Chiral Rabi model with a Kerr term: lowest level of a sector

A doublet (σz = ±1, σ₊ = σ₋† = |↑⟩⟨↓|) couples to untruncated oscillators a and b. In units of a's quantum,
H = a†a + 0.75b†b + 0.1a†²a² + 0.4(aσ₊ + a†σ₋) + 0.4(b†σ₊ + bσ₋).
Enclose the lowest energy E among the states that H connects to |0,0,↓⟩ (no quanta in a, none in b).

Bounds are rounded outwards (lower ones down, upper ones up). Gaps, misses and percentage errors come from the printed numbers.

aσ₊ annihilates |0,0,↓⟩, and b†σ₊ and a†σ₋ alternately generate |0,0,↓⟩, |0,1,↑⟩, |1,1,↓⟩, |1,2,↑⟩, |2,2,↓⟩, …. In this chain d(n) = ⟨n|H|n⟩ and β(n) = ⟨n−1|H|n⟩², counting sites from 0.
|j,j,↓⟩: d(2j) = j + 0.75j + 0.1j(j−1) = 0.1j² + 1.65j, β(2j) = 0.16j.
|j,j+1,↑⟩: d(2j+1) = j + 0.75(j+1) + 0.1j(j−1) = 0.1j² + 1.65j + 0.75, β(2j+1) = 0.16(j+1).
Thus d = 0, 0.75, 1.75, 2.5, 3.7, 4.45, 5.85, 6.6, … and β = 0, 0.16, 0.16, 0.32, 0.32, 0.48, 0.48, 0.64, ….

For any weight q > 0, a link can lower the energy by at most qψ(n)² + (β/q)ψ(n−1)², by a completed square. So H ≥ diag R, with R(n) = d(n) − q(n) − β(n+1)/q(n+1) and q(0) = 0. The weights q(2j) = 1.6j and q(2j+1) = 0.8(j+1) give
R(2j) = 0.1j² + 1.65j − 1.6j − 0.2 = 0.1j² + 0.05j − 0.2,
R(2j+1) = 0.1j² + 1.65j + 0.75 − 0.8(j+1) − 0.1 = 0.1j² + 0.85j − 0.15.
So R = −0.2, −0.15, −0.05, 0.8, 0.3, … and E ≥ R(0) = −0.2.

Now keep sites 0 to 3 exact. For the tail, q(2j) = 1.25j and q(2j+1) = 1.25(j+1) give
R(2j) = 0.1j² + 1.65j − 1.25j − 0.128 = 0.1j² + 0.4j − 0.128,
R(2j+1) = 0.1j² + 1.65j + 0.75 − 1.25(j+1) − 0.128 = 0.1j² + 0.4j − 0.628.
Beyond site 3, R(n) ≥ R(5) = 0.572 ≥ x = −0.1884, so there the pivots of H − x, eliminated inwards by p(n) = d(n) − x − β(n+1)/p(n+1), are at least q(n). From q(4) = 2.5, rounding down:
p(3): 2.6884 − 0.32/2.5 → 2.5604
p(2): 1.9384 − 0.32/2.5604 → 1.8134
p(1): 0.9384 − 0.16/1.8134 → 0.8501
p(0): 0.1884 − 0.16/0.8501 → 0.0001
All are positive, so E ≥ −0.1884. The state ψ = (50, −24, 5, −1) has Σψ² = 3102 and Σdψ² = 432 + 43.75 + 2.5 = 478.25, and the links subtract 2(1200√0.16 + 120√0.16 + 5√0.32) ≥ 1061.65, so ⟨H⟩ ≤ (478.25 − 1061.65)/3102 ≤ −0.188.

The coupling lowers the level by S = d(0) − E ≈ 0.188. Each row is a separate certificate, whose pivots keep more digits than the worked ones.
last site kept | lower (pivots) | upper (chain cut there) | gap/S | time
1 | −0.196 | −0.173 | 0.12 | 3 ms
2 | −0.1883 | −0.1872 | 0.0059 | 4 ms
3 | −0.188237 | −0.188184 | 2.8e-4 | 3 ms
4 | −0.1882181 | −0.1882169 | 6.4e-6 | 4 ms
5 | −0.188217866 | −0.188217838 | 1.5e-7 | 5 ms

The bound −0.2 misses by 6.3% of S, of which 90.9% is ⟨R⟩ − R(0) and 9.1% the dropped squares. Uncertified, ⟨a†a⟩ ≈ 0.00915, ⟨b†b⟩ ≈ 0.189 and ⟨σz⟩ ≈ −0.640.

Second-order perturbation theory about site 0 gives 0 − 0.16/0.75 ≈ −0.2133, which is too low by 13% of S. Fourth order adds (0.16/0.75²)(0.16/0.75 − 0.16/1.75) ≈ 0.0347, and the sum, −0.1786, is too high by 5.1% of S.

With the couplings scaled by λ, new round weights, and the miss and S taken from each row's upper bound:
λ | bound from the least R | E | its miss/S
0.25 | −0.01600 | [−0.01321, −0.01320] | 21%
0.5 | −0.0625 | [−0.0514, −0.0513] | 22%
1.5 | −0.4000 | [−0.3830, −0.3829] | 4.5%
2 | −0.6500 | [−0.6190, −0.6189] | 5.0%
3 | −1.350 | [−1.191, −1.190] | 13%